A particle in a polyiamond of 30 triangles

·· ·· ·· ·· ·· ·· ▲A ▼B ▲C ▼D ▲E
·· ·· ·· ▲F ·· ▲G ▼H ▲I ▼J ▲K ··
·· ·· ·· ▼L ▲M ▼N ▲O ▼P ▲Q ▼R ··
▼S ▲T ▼U ▲V ▼W ▲X ▼Y ▲Z ▼a ▲b ··
·· ·· ·· ▼c ·· ▼d ·· ·· ·· ·· ··

These equilateral triangles of side 1 are joined along their common edges. Bound the lowest eigenvalue λ₁ of the continuum −∇² with hard walls. How much must be known about the higher levels?

Bounds are rounded outwards (lower ones down, upper ones up), and the tabulated levels μ are rounded down and Ritz values up. Gaps come from the printed bounds.

The area is 15√3/2, so Faber–Krahn gives λ₁ ≥ 1.398. Along the three lattice directions, chord lengths ℓ are at most (5, 4, 4) in P; (5, 5, 3) in W, X and Y; (5, 4, 3) in A, H, I, M, N, O and a. Each chord costs at least π²/ℓ², |∇ψ|² is 2/3 of the three squared derivatives' sum, and no triangle, listed or not, has a smaller Σ1/ℓ² than the first, so λ₁ ≥ (2π²/3)(1/25 + 1/16 + 1/16) ≥ 1.085.

Crouzeix–Raviart functions are linear on each triangle and match only at edge midpoints. Their lowest level μ obeys μu = 16u − 4s, where s sums u over the other edges of an edge's two triangles. By Collatz–Wielandt, the largest s/u for any positive u on the 34 inner edges bounds μ from below:

edge | u | s | s/u ≤
AB | 17 | 37 + 22 = 59 | 3.471
AH | 37 | 17 + 46 + 67 = 130 | 3.514
BC | 22 | 17 + 20 + 41 = 78 | 3.546
CD | 20 | 22 + 41 + 6 = 69 | 3.450
CJ | 41 | 22 + 20 + 66 + 37 = 145 | 3.537
DE | 6 | 20 | 3.334
FL | 12 | 42 | 3.500
GH | 46 | 37 + 59 + 67 = 163 | 3.544
GN | 59 | 46 + 72 + 90 = 208 | 3.526
HI | 67 | 37 + 46 + 66 + 88 = 237 | 3.538
IJ | 66 | 41 + 67 + 88 + 37 = 233 | 3.531
IP | 88 | 67 + 66 + 98 + 81 = 312 | 3.546
JK | 37 | 41 + 66 + 24 = 131 | 3.541
KR | 24 | 37 + 46 = 83 | 3.459
LM | 42 | 12 + 72 + 63 = 147 | 3.500
MN | 72 | 59 + 42 + 63 + 90 = 254 | 3.528
MW | 63 | 42 + 72 + 47 + 61 = 222 | 3.524
NO | 90 | 59 + 72 + 98 + 88 = 317 | 3.523
OP | 98 | 88 + 90 + 88 + 81 = 347 | 3.541
OY | 88 | 90 + 98 + 68 + 55 = 311 | 3.535
PQ | 81 | 88 + 98 + 46 + 55 = 287 | 3.544
QR | 46 | 24 + 81 + 55 = 160 | 3.479
Qa | 55 | 81 + 46 + 39 + 27 = 193 | 3.510
ST | 2 | 7 | 3.500
TU | 7 | 2 + 21 = 23 | 3.286
UV | 21 | 7 + 47 + 20 = 74 | 3.524
VW | 47 | 63 + 21 + 20 + 61 = 165 | 3.511
Vc | 20 | 21 + 47 = 68 | 3.400
WX | 61 | 63 + 47 + 68 + 37 = 215 | 3.525
XY | 68 | 88 + 61 + 37 + 55 = 241 | 3.545
Xd | 37 | 61 + 68 = 129 | 3.487
YZ | 55 | 88 + 68 + 39 = 195 | 3.546
Za | 39 | 55 + 55 + 27 = 137 | 3.513
ab | 27 | 55 + 39 = 94 | 3.482

So μ ≥ 16 − 4×39/11 = 20/11, from BC, IP and YZ. Liu's bound 1/λ₁ ≤ 1/μ + (0.1893h)² allows for what such functions miss on triangles of side h. With h = 1 it gives λ₁ ≥ 1.706. From above, take a continuous piecewise linear ψ with these values on the lattice with h = 1/2, where dots lie on the wall:

                             ·   ·   ·   ·   ·
                           ·   5   5   3   1   ·
                 ·       ·   8  11   8   ·   ·   ·
               ·   ·   ·  10  16  15   9   ·
             ·   1   ·  11  18  19  15   6   ·
               ·   3  10  17  20  17   9   ·
 ·   ·   ·   ·   ·   7  13  16  16  10   ·
   ·   0   0   1   3   7   9   9   7   3   ·
     ·   ·   ·   1   ·   3   ·   ·   ·   ·   ·
               ·   ·   ·   ·
                 ·       ·

With Σψ² = 4326 and Σψψ′ = 11178 over neighbouring pairs, λ₁ ≤ 32(12978 − 11178)/(12978 + 11178) ≤ 2.385. On finer meshes, the same two methods give:

h | edges | μ | lower | upper | gap/upper | time
1/2 | 158 | 2.0877 | 2.049 | 2.373 | 14% | 9 ms
1/4 | 676 | 2.160 | 2.149 | 2.262 | 5.0% | 20 ms
1/8 | 2792 | 2.187 | 2.184 | 2.226 | 1.9% | 40 ms
1/16 | 11344 | 2.1977 | 2.197 | 2.213 | 0.72% | 0.6 s (also bounding λ₂ to λ₅)

The finest mesh also proves λ₂ ≥ ρ = 4.31. For a normalized trial state u of energy Λ < ρ and a field σ with div σ = −Λu, let η² = ∫|σ − ∇u|². Lehmann–Goerisch gives 1/λ₁ ≤ 1/Λ + ρη²/(Λ²(ρ − Λ)).

degree | triangles | η² | lower | upper Λ | gap/upper | time
2 | 120 | 0.0274 | 2.169 | 2.225 | 2.5% | 20 ms
4 | 120 | 0.0068 | 2.195 | 2.2092 | 0.64% | 30 ms
2 | 268, graded | 0.00412 | 2.2001 | 2.2086 | 0.38% | 20 ms
4 | 416, graded | 3.3×10⁻⁵ | 2.204831 | 2.204899 | 0.0031% | 70 ms

Keep degree 4 without grading, whose lowest Ritz values are 2.2092, 4.355, 6.026 and 7.791. With n states, ρ must bound level n + 1 and exceed the n-th of these.

n | source of ρ | ρ | λ₁ ≥ | gap/2.2092
1 | two equal discs (Krahn–Szegő) | 2.79 | 2.176 | 1.5%
1 | h = 1/2 | 3.81 | 2.193 | 0.73%
1 | h = 1/4 | 4.14 | 2.194 | 0.69%
1 | h = 1/16 | 4.31 | 2.195 | 0.64%
2 | h = 1/16 | 5.98 | 2.198 | 0.51%
4 | h = 1/16 | 9.05 | 2.2000 | 0.42%